CO¹³⁺ at a bond length of 0.1 in a magnetic field of 80: a short moment bootstrap, with its complete proof

An electron moves around two fixed nuclei on the z axis: A, of charge 8, at z = −0.05, and B, of charge 6, at z = 0.05. Its distances are a from A, b from B and ρ from the axis. A magnetic field of strength 80 is parallel to z. In the symmetric gauge, and with spin left out, it adds 80²/8 times the squared distance from the axis. E is the lowest level with angular momentum 0 about the z axis. In atomic units, without the constant Coulomb energy between A and B,
  H = −∇²/2 + V, with V = −8/a − 6/b + 800ρ².
A large variational calculation gives a computed E, which guides the searches but is not used in the proofs. The task is to bound E from both sides without a basis set, by a proof that can be checked by hand.

Use the prolate spheroidal coordinates λ = 10(a + b) and μ = 10(a − b), and let p = λ² − μ², so that λ ≥ 1, −1 ≤ μ ≤ 1 and V = 2(1 − μ²)(λ² − 1) − 280λ/p + 40μ/p. The lowest state is unique and has no nodes, so it is a function of λ and μ. With Δ = ∇²,
  |∇λ|² = 400(λ² − 1)/p, |∇μ|² = 400(1 − μ²)/p, ∇λ·∇μ = 0, Δλ = 800λ/p, Δμ = −800μ/p.

Let ψ be the lowest state, ⟨X⟩ the mean of X with weight |ψ|², and g = ∇ ln ψ. For any function f, ⟨f(H − E)⟩ = 0, which after integrating by parts reads
  ⟨f|g|²/2 + f(V − E) − Δf/4⟩ = 0.
For any vector field Y, integrating by parts gives
  ⟨Y·g + div Y/2⟩ = 0,
where div(h∇v) = ∇h·∇v + hΔv. Here Y and ∇f must stay bounded near the charges, have no jumps, and grow at most like a power, so that no boundary term is left. The bootstrap keeps a few of these identities, forgets that they come from a wave function, and allows any probability distribution of the configuration and of g that satisfies them. The bound is the lowest energy of any allowed distribution. An identity that this distribution already satisfies can't improve it alone. One that it violates may not either, if other distributions tie with it. To prove a bound, add the identities with multipliers, so that f and Y become sums. Completing the square in g gives
  ⟨f(V − E) − Δf/4 + div Y/2 − |Y|²/(2f)⟩ ≤ 0, provided that f ≥ 0.
So if the function in these brackets is nowhere negative with E₀ in place of E, then (E − E₀)⟨f⟩ ≥ 0, and E ≥ E₀. “Proved” means that this was verified rigorously for all configurations by Bernstein subdivision. Proved bounds are rounded outwards, the window comes from the printed bounds, and its percentage is rounded up. Limits are for ε → 0⁺, and a vanishing probability can still add to a mean that is large there. The distributions are rounded, so they meet even the kept identities only to within about 3% of their terms.

Each round scans a list of 18 simple identities for single additions, taking each f with its matching Y. It also looks for groups, by adding all the identities up to some degree and, if they gain, dropping the least useful in turn. It sets aside additions that gain too little, are numerically doubtful, or would bring more than 6 new identities or 11 in all. Of the rest it keeps the one with the largest estimate of ln(old gap/new gap)/(n + 1), even if another has a better bound. Here n is the number of identities added, and the gap is to the computed E. Any other additions shown are picked afterwards, and only if their bounds are worse and don't nearly tie. The tests on the distributions also come afterwards, and play no part in the choice.

Start with (1) and (2):
  (1) f = 1: ⟨|g|²⟩/2 + 2⟨(1 − μ²)(λ² − 1)⟩ − 280⟨λ/p⟩ + 40⟨μ/p⟩ − E = 0.
  (2) Y = ∇λ: ⟨∇λ·g⟩ + 400⟨λ/p⟩ = 0.
With f = 1 and Y = 0.8∇λ, E ≥ −128 is proved.
The allowed distribution with the lowest energy is about this one (computed), which no wave function has:
  probability 1 at λ = 1/ε + 1, μ = 1 (far away, on the axis, on the side of B), with g = −0.8∇λ
  probability 1.6ε at λ = 1, μ = ε − 1 (at A), with g = −0.8∇λ

Round 1. Some of the candidate identities, tested on this distribution with E = −128:
  (3) Y = ∇μ: ⟨∇μ·g⟩ − 400⟨μ/p⟩ = 0.
    Here the left side is 0 + 320 ≈ 320.
  (4) Y = λμ∇μ: ⟨λμ∇μ·g⟩ + 200⟨λ/p⟩ − 600⟨λμ²/p⟩ = 0.
    Here the left side is 0 + 160 − 480 ≈ −320.
  (5) f = μ: ⟨μ|g|²⟩/2 + 200⟨μ/p⟩ − 280⟨λμ/p⟩ + 40⟨μ²/p⟩ + 2⟨μ(1 − μ²)(λ² − 1)⟩ − E⟨μ⟩ = 0.
    Here the left side is 128 − 160 + 224 + 32 + 0 + 128 ≈ 352.
  (6) Y = μ∇λ: ⟨μ∇λ·g⟩ + 400⟨λμ/p⟩ = 0.
    Here the left side is −320 − 320 ≈ −640.
Adding identities to those kept so far would give (computed):
  (3): E ≥ −98
  (4): E ≥ −84
  (5) and (6): E ≥ −103
Keep (4). With f = 1 and Y = 0.65∇λ − 0.15λμ∇μ, E ≥ −84.5 is proved.
The allowed distribution with the lowest energy is about this one (computed), which no wave function has:
  probability 0.73 at λ = 1.9, μ = −0.38 (0.076 from A), with g = −0.65∇λ − 0.11∇μ
  probability 0.27 at λ = 2000, μ = 1 (on the axis, 100 from B), with g = −0.65∇λ + 300∇μ
  probability 0.26ε at λ = 1, μ = ε − 1 (at A), with g = −0.65∇λ − 0.15∇μ

Round 2. Some of the candidate identities, tested on this distribution with E = −84.5:
  (7) Y = λ∇μ: ⟨λ∇μ·g⟩ − 400⟨λμ/p⟩ = 0.
    Here the left side is −15 + 113 ≈ 98.
  (3) as above.
    Here the left side is −7.9 + 84.0 ≈ 76.1.
Adding identities to those kept so far would give (computed):
  (7): E ≥ −79.3
  (3): E ≥ −77.4
Keep (3). The optimum is near f = 1 and Y = 0.622∇λ + (0.108 − 0.0858λμ)∇μ.
The search goes on, and adds identities in one more round. A short proof is then sought for each round in turn, from the last back, and this is the latest round that gives one. The best bound proved along the way, by Bernstein subdivision, is E ≥ −73.4, with f = 1 − 0.08λ + 0.007λ² and Y = (0.571 − 0.15μ²)∇λ + (0.095 − 0.27μ + 0.05λμ)∇μ.

No short proof is found for E₀ = −78, so settle for E₀ = −80. Try larger and larger scales for the multipliers, rounding them to whole numbers one at a time and optimizing the rest again. The shortest proof found has f = 40 and Y = 25∇λ + (4 − 3λμ)∇μ. Then
  Δf = 0
  div Y = 400(47λ − 8μ + 9λμ²)/p
  |Y|² = 250000(λ² − 1)/p + 400(1 − μ²)(4 − 3λμ)²/p
  U = f(V − E₀) − Δf/4 + div Y/2 = 40(45(λμ² − λ) + 2p(39 + λ² + μ² − λ²μ²))/p
No term of f is negative, so it remains to show that 2fU ≥ |Y|². Multiply by D = λ² − μ², which is positive:
  2DU = −3600λ + 6240λ² − 6240μ² + 3600λμ² + 160λ⁴ − 160μ⁴ − 160λ⁴μ² + 160λ²μ⁴
  D|Y|² = −243600 + 250000λ² − 9600λμ − 6400μ² + 3600λ²μ² + 9600λμ³ − 3600λ²μ⁴
  N = D(2fU − |Y|²) = 243600 − 144000λ − 400λ² + 9600λμ − 243200μ² + 144000λμ² + 6400λ⁴ − 3600λ²μ² − 9600λμ³ − 6400μ⁴ − 6400λ⁴μ² + 10000λ²μ⁴
Put λ = 1 + w and μ = 1 − 2v, with 0 ≤ v ≤ 1 and w ≥ 0. Then
  N = 446400v + 12000w − 465600v² − 566400vw + 6000w² − 38400v³ + 809600v²w + 88000vw² + 57600v⁴ − 563200v³w + 72000v²w² + 102400vw³ + 320000v⁴w − 320000v³w² − 102400v²w³ + 25600vw⁴ + 160000v⁴w² − 25600v²w⁴
    = 800v(1 − v)(1 − w)²(414 + 150w + 11w²) + 4400v²w(6 − 7v)² + 2400v(1 − v)(16 + 7w⁴) + 400(1 − v)²(192v + 30w + 144v² + 15w² + 242v²w + 400v²w²) + 6000v²w² + 7600v⁴w
In the final forms, every term is a product of squares and of factors that are nonnegative in the allowed ranges, so N ≥ 0 everywhere, and E ≥ −80.

For an upper bound, try ψ = P exp(−S), with S = αλ and P a polynomial. With the parameters optimized (computed), a constant polynomial gives −68.1.
For one more term in it, 11 candidates are tried. The best, and a few of those that do clearly worse, would give:
  λ²: −68.6
  μ²: −68.5
  (1 − μ²)(λ² − 1): −69.0
  λμ: −68.4
  λ³: −68.5
Keep (1 − μ²)(λ² − 1).

Take S = 3λ/5 and P = 57 − (1 − μ²)(λ² − 1). By the variational principle E ≤ ⟨WP² + |∇P|²/2⟩/⟨P²⟩, where ⟨X⟩ is now the mean of X with weight exp(−2S). Here
  W = V + ΔS/2 − |∇S|²/2 = 72/p − 2 − 40λ/p + 40μ/p − 72λ²/p + 2λ² + 2μ² − 2λ²μ²
  P² = 3364 − 116λ² − 116μ² + λ⁴ + 118λ²μ² + μ⁴ − 2λ⁴μ² − 2λ²μ⁴ + λ⁴μ⁴
  |∇P|²/2 = −800(λ² − μ² − λ⁴ + μ⁴ + λ⁴μ² − λ²μ⁴)/p
The volume element is proportional to λ² − μ², with μ from −1 to 1 and λ from 1 to ∞. Every integrand is then a polynomial times exp(−kλ), and the integrals Aₙ of λⁿ exp(−kλ) obey Aₙ = A₀ + nAₙ₋₁/k.
With the exact means, ⟨P²⟩ ≈ 2669 and ⟨WP² + |∇P|²/2⟩ ≈ −183700, which proves E ≤ −68.8.

Together, −80 ≤ E ≤ −68.8, a window of 11.2. The continuum starts at 40, so the state is bound, and the window is at most 11% of its binding energy.